Is there a gap in a qutrit chain with the move 10 ↔ 22?

Each site of an infinite chain has the states |0⟩, |1⟩, |2⟩, and H = Σhᵢ, where hᵢ acts on 2 consecutive sites as 2P₁ + P₂, with orthogonal projectors on
P₁: |10⟩ − |22⟩
P₂: |20⟩
Bound Δ, the infimum of the positive spectrum over all finite defects and domain walls between zero-energy states.

All bounds are rounded outwards (lower ones down, upper ones up). The percentage width comes from the printed bounds.

The moves conserve the count 2N(1) + N(2). Up to period 3, the repeating patterns on which no term acts are 0, 1, 12 and 112.

Upper bounds. H maps a finite defect in such patterns only to other shapes and positions of it, and any positive level among these is at least Δ. A search of thousands of defects for low levels gave these examples:
- …111 0 111… and …111 22 111… form a closed class, which stays in place. On it H = [[1,−1], [−1,1]]. Here there is 1 zero mode, and the next level is 2.
- …000 2 000… cannot move. On it H = 1.
- …111 000… and …111 22 000… form a closed class, which stays in place. On it H = [[1,−1], [−1,2]]. Here the lowest level is (3 − √5)/2 ≤ 0.381967.

On 3 sites, h₁+h₂ splits the strings on which it acts into connected classes:
010 022 (and 2 more with this spectrum): [[1,−1], [−1,1]], eigenvalues 0, 2
020 (and 4 more with this spectrum): 1
100 220: [[1,−1], [−1,2]], characteristic polynomial x² − 3x + 1, eigenvalues (3 − √5)/2, (3 + √5)/2
102 210 222: [[1,0,−1], [0,1,−1], [−1,−1,2]], eigenvalues 0, 1, 3

A short certificate, checked exactly, is M = 0.63{h₁,h₂} + 0.37{h₂,h₃} + {h₁,h₃} + ΣᵢΣ_P aᵢ(P) g(P) Pᵢ ≥ 0, where h = Σg(P) P:
projector | g | a₁, a₂, a₃ | g − Σa
P₁ | 2 | 0.8, 0.7, 0.22 | 0.28
P₂ | 1 | 0.01, 0.5, 0.21 | 0.28
The anticommutators have total weight 1 at each distance up to 2, as in H², and farther terms commute and have products ≥ 0. So the translates of M add up to at most H² − 0.28H, and Δ ≥ 0.28.

Lower bounds. Let εₘ be the least nonzero level of m consecutive terms with open ends. Terms more than 1 apart commute, so their products are ≥ 0, and ‖h‖ ≤ 2. Squaring the block and adding its translates, as Knabe did, then gives Δ ≥ (mεₘ − 2)/(m − 1). Gosset and Mozgunov's weights j(m + 1 − j) on the terms give (ε₇ − 1/6) at m = 7. More flexibly, a semidefinite program makes Σᵢⱼhᵢhⱼ/(m − |i − j|) − γΣhᵢ/m + Y⊗1 − 1⊗Y ≥ 0 on the block, where Y acts on the excited states of m − 1 terms, within each class of strings that they connect. Over all translates Y cancels and only distant products are missing, so H² ≥ γH and Δ ≥ γ.
m | largest matrix | εₘ ≥ | in the class of | Knabe | Gosset–Mozgunov | unknowns in Y | γ | seconds
2 | 3 | 0.3819 | 100 | none | none | 2 | none | 0.02
3 | 5 | 0.3819 | 0100 | none | none | 14 | 0.371 | 0.1
4 | 8 | 0.3819 | 00100 | none | none | 68 | 0.381965 | 0.4
5 | 13 | 0.3819 | 000100 | none | 0.105 | – | not run | 0.1
6 | 21 | 0.3819 | 0000100 | 0.0582 | 0.173 | – | not run | 0.2
7 | 34 | 0.3819 | 00000100 | 0.112 | 0.215 | – | not run | 0.7

What mattered at m = 4. Each version of that inequality is limited by a worst block state (uncertified), whose products at distance 0, 1, … add up to about the best γ, in units of its energy. With Y = 0 it has 13, 39, 32, 16% of its energy on successive terms (averaged over degenerate states), whereas Y forces equal shares.
version | % of its energy in the leading parts of h | products by distance | γ
Y = 0 | P₂: 68, P₁: 32 | 1.3244, −1.2484, ≈0, ≈0 | 0.0759
no products beyond distance 1 | P₁: 72, P₂: 28 | 1.724, −1.487 | 0.237
full | P₂: 72, P₁: 28 | 1.276, −0.894, ≈0, ≈0 | 0.381965

So 0.381965 ≤ Δ ≤ 0.381967, a width of under 0.001% of the upper bound.